Moment hierarchy for the transverse-field Ising ferromagnet on a planar tiling (3³; 3⁶; 3⁸), J = (−1, −1, −1), h = 3.5

Spins 1/2 with Pauli matrices X, Y, Z sit on an infinite planar tiling with the polygons (3³; 3⁶; 3⁸) around its vertices. Its 2D cell has six sites (A1 to A3, B, C1, C2), and A2(1,−1) is A2 shifted by (1,−1) cells. Each cell's 18 bonds form three symmetry classes:
class 1, J₁ = −1: A1–A2, A1–A2(1,−1), A1–A3, A1–A3(0,−1), A2–A3, A2–A3(−1,0) (making a connected net)
class 2, J₂ = −1: A1–C1(0,−1), A1–C2, A2–C1(−1,0), A2–C2, A3–C1, A3–C2 (making a connected net)
class 3, J₃ = −1: A1–B, A1–B(1,0), A2–B, A2–B(0,1), A3–B(1,0), A3–B(0,1) (making a connected net)
H = Σ J ZᵢZⱼ − h Σ Xᵢ counts each bond once, with h = 3.5. Bound the ground-state energy per site, e.

Bounds and proved ranges are rounded outwards (lower ends down, upper ends up). Gaps and percentages come from the printed numbers.

Let z₁, z₂, z₃ be the means of ⟨ZZ⟩ over each class and x(A), x(B), x(C) those of ⟨X⟩ over each letter's sites. Then e = −z₁ − z₂ − z₃ − 1.75 x(A) − (7/12)x(B) − (7/6)x(C). Squares give a first bound. Products are symmetrized, so that anticommuting strings cancel, and a string outside H is bounded by ±1.
Call A1 site 0 and A2, A3, A3(0,−1), A2(1,−1), C2, C1(0,−1), B, B(1,0) sites 1 to 8, with T₁ = Z₀Z₁+Z₀Z₂+Z₀Z₃+Z₀Z₄, T₂ = Z₀Z₅+Z₀Z₆, T₃ = Z₀Z₇+Z₀Z₈ and T₄ = X₀. For V = −1.44 + 0.2 T₁ + 0.15 T₃ + T₄,
  0 ≤ V² = 2.0736 − 0.576 T₁ − 0.432 T₃ − 2.88 T₄ + 0.04 T₁² + 0.06 T₁T₃ + 0.4 T₁T₄ + 0.0225 T₃² + 0.3 T₃T₄ + T₄².
On average T₁ = 4z₁, T₃ = 2z₃, T₄ = x(A), T₁² ≤ 12 + 4z₁, T₁T₃ ≤ 4 + 4z₃, T₁T₄ = 0, T₃² ≤ 4, T₃T₄ = 0 and T₄² = 1, so −2.144 z₁ − 0.624 z₃ − 2.88 x(A) ≥ −3.8836.
Call B site 0 and A1, A2, A1(−1,0), A2(0,−1), A3(−1,0), A3(0,−1) sites 1 to 6, with T₁ = Z₀Z₁+Z₀Z₂+Z₀Z₃+Z₀Z₄+Z₀Z₅+Z₀Z₆ and T₂ = X₀. For V = −1.42 + 0.18 T₁ + T₂,
  0 ≤ V² = 2.0164 − 0.5112 T₁ − 2.84 T₂ + 0.0324 T₁² + 0.36 T₁T₂ + T₂².
On average T₁ = 6z₃, T₂ = x(B), T₁² ≤ 24 + 12z₁, T₁T₂ = 0 and T₂² = 1, so 0.3888 z₁ − 3.0672 z₃ − 2.84 x(B) ≥ −3.794.
Call C1 site 0 and A3, A1(0,1), A2(1,0) sites 1 to 3, with T₁ = Z₀Z₁+Z₀Z₂+Z₀Z₃ and T₂ = X₀. For V = −1.26 + 0.29 T₁ + T₂,
  0 ≤ V² = 1.5876 − 0.7308 T₁ − 2.52 T₂ + 0.0841 T₁² + 0.58 T₁T₂ + T₂².
On average T₁ = 3z₂, T₂ = x(C), T₁² = 3 + 6z₁, T₁T₂ = 0 and T₂² = 1, so 0.5046 z₁ − 2.1924 z₂ − 2.52 x(C) ≥ −2.8399.
Multiplying by 0.6076, 0.2024 and 0.4561 and adding gives e ≥ −4.42286 + R, with the remainder R = −0.00615 z₁ − 0.00005 z₂ − 0.00006 z₃ − 0.00012 x(A) − 0.00852 x(B) − 0.0173 x(C) (rounded away from zero). Since z₁ ≤ 1, z₂ ≤ 1, z₃ ≤ 1, x(A) ≤ 1, x(B) ≤ 1 and x(C) ≤ 1, R ≥ −0.0322. So e ≥ −4.4551.

Any state bounds e from above. These repeat a unit along the given cell vectors, perhaps with commuting or disjoint gates on top, so that interval arithmetic can evaluate them on the infinite lattice.
optimized unit | repeated by | e ≤
six unentangled spins | (1,0) (0,1) | −4.1228
six spins with 18 commuting gates exp(−iθSᶻSᶻ), one a bond, in local axes | (1,0) (0,1) | −4.1362
one 16-site and two 1-site clusters | (1,1) (1,−2) | −4.1320
one 16-site and two 1-site clusters joined by two 4-site gates | (1,1) (1,−2) | −4.1360

The matrix ⟨P†Q⟩ over any list of operators is positive semidefinite in every state. A ground state averaged over symmetries keeps its energy, so entries can be equated under translations and 12 point operations, and many vanish or coincide by spin symmetries and time reversal. Optimizing over the remaining entries, or moments, is a semidefinite program, whose dual certificate is verified in interval arithmetic. Lists are centred on A1, B and C1, with 1 included, and reach is the sum of an operator's sites' distances from the centre, in bonds. For example, with A1, A2, C2, B as sites 0 to 3, the matrix's real part includes
P \ Q | Z₀ | Z₁ | Z₂ | Z₃ | iY₀
Z₀ | 1 | z₁ | z₂ | z₃ | x(A)
Z₁ | z₁ | 1 | z₂ | z₃ | 0
Z₂ | z₂ | z₂ | 1 | ⟨Z₂Z₃⟩ | 0
Z₃ | z₃ | z₃ | ⟨Z₂Z₃⟩ | 1 | 0
iY₀ | x(A) | 0 | 0 | 0 | 1

rung | operators added (how many at each centre) | moments | e ≥ | relative gap to −4.1362 | seconds
1 | X, Y, Z to reach 1 (27+21+12); H's own bond strings to reach 1 (8+6+3) | 53 | −4.2295 | 2.3% | <0.1
2 | X, Y, Z to reach 2 (75+75+48); H's own bond strings to reach 4 (60+60+36) | 366 | −4.1888 | 1.3% | 0.2
3 | other Pauli strings on bonds to reach 2 (144+96+48) | 1281 | −4.1511 | 0.36% | 1
4 | X, Y, Z to reach 4 (255+255+201); H's own bond strings to reach 6 (132+126+93); other Pauli strings on bonds to reach 3 (320+336+168) | 4382 | −4.1427 | 0.16% | 27

Starting from rung 3's −4.1511, each group of operators is either dropped or extended by one shell, and the extensions' gains were used to choose rung 4:
operators | e ≥ if dropped | next reach (how many) | moments | e ≥ if extended
X, Y, Z | −4.1669 | 3 (153+147+111) | 1736 | −4.1474
H's own bond strings | −4.1518 | 5 (102+96+66) | 1593 | −4.1508
other Pauli strings on bonds | −4.1888 | 3 (320+336+168) | 2623 | −4.1450
Dropping other Pauli strings on bonds costs most, 0.0377 or 253% of that rung's gap. Of the extensions that were run, that of other Pauli strings on bonds gains most, 0.0061 or 41% of that rung's gap.

Rung 4 raises the −4.4551 worked out above to −4.1427, with a separate certificate that isn't printed. So −4.1427 ≤ e ≤ −4.1362, which is 0.0134 to 0.0199 below the unentangled state's −4.1228. Quantum Monte Carlo on 864 sites at temperature 1/10 gives an uncertified −4.1353 ± 0.0011, which is 0.0009 above the upper bound, but within its error of it. Minimizing and maximizing a mean under rung 3 and e ≤ −4.1362 bounds it too.
symmetry-averaged mean | rung 4, uncertified | best trial state | proved range
z₁ | 0.740 | 0.749 | 0.631 to 0.819
z₂ | 0.520 | 0.523 | 0.402 to 0.621
z₃ | 0.707 | 0.715 | not run
x(A) | 0.512 | 0.501 | not run
x(B) | 0.576 | 0.568 | not run
x(C) | 0.809 | 0.807 | 0.718 to 0.888
ZZ on A1–C1 (2 steps) | 0.498 | not run | 0.371 to 0.608
ZZ on A1–A2(1,0) (2 steps) | 0.731 | not run | 0.610 to 0.818
ZZ on A1–C2(1,0) (3 steps) | 0.497 | not run | 0.365 to 0.610
ZZ on A1–C2(0,1) (3 steps) | 0.496 | not run | not run
ZZ on A1–C1(−1,1) (4 steps) | 0.495 | not run | not run

At other values of h, rung 3 and a state with commuting gates, its repeating unit and angles chosen afresh for each row, give these bounds, beside some of the rung's uncertified means:
h | e ≥ | e ≤ | relative gap | x(A) | x(B) | x(C) | ZZ on A1–C1
0.5 | −3.0252 | −3.0251 | 0.0033% | 0.06 | 0.08 | 0.16 | 0.98
1.5 | −3.2224 | −3.2218 | 0.019% | 0.20 | 0.25 | 0.46 | 0.87
2.5 | −3.6027 | −3.5985 | 0.12% | 0.35 | 0.42 | 0.67 | 0.70
4.5 | −4.8583 | −4.8248 | 0.69% | 0.71 | 0.76 | 0.91 | 0.29
5.5 | −5.7107 | −5.6676 | 0.76% | 0.88 | 0.90 | 0.96 | 0.11
7.5 | −7.6244 | −7.6157 | 0.11% | 0.97 | 0.98 | 0.99 | 0.02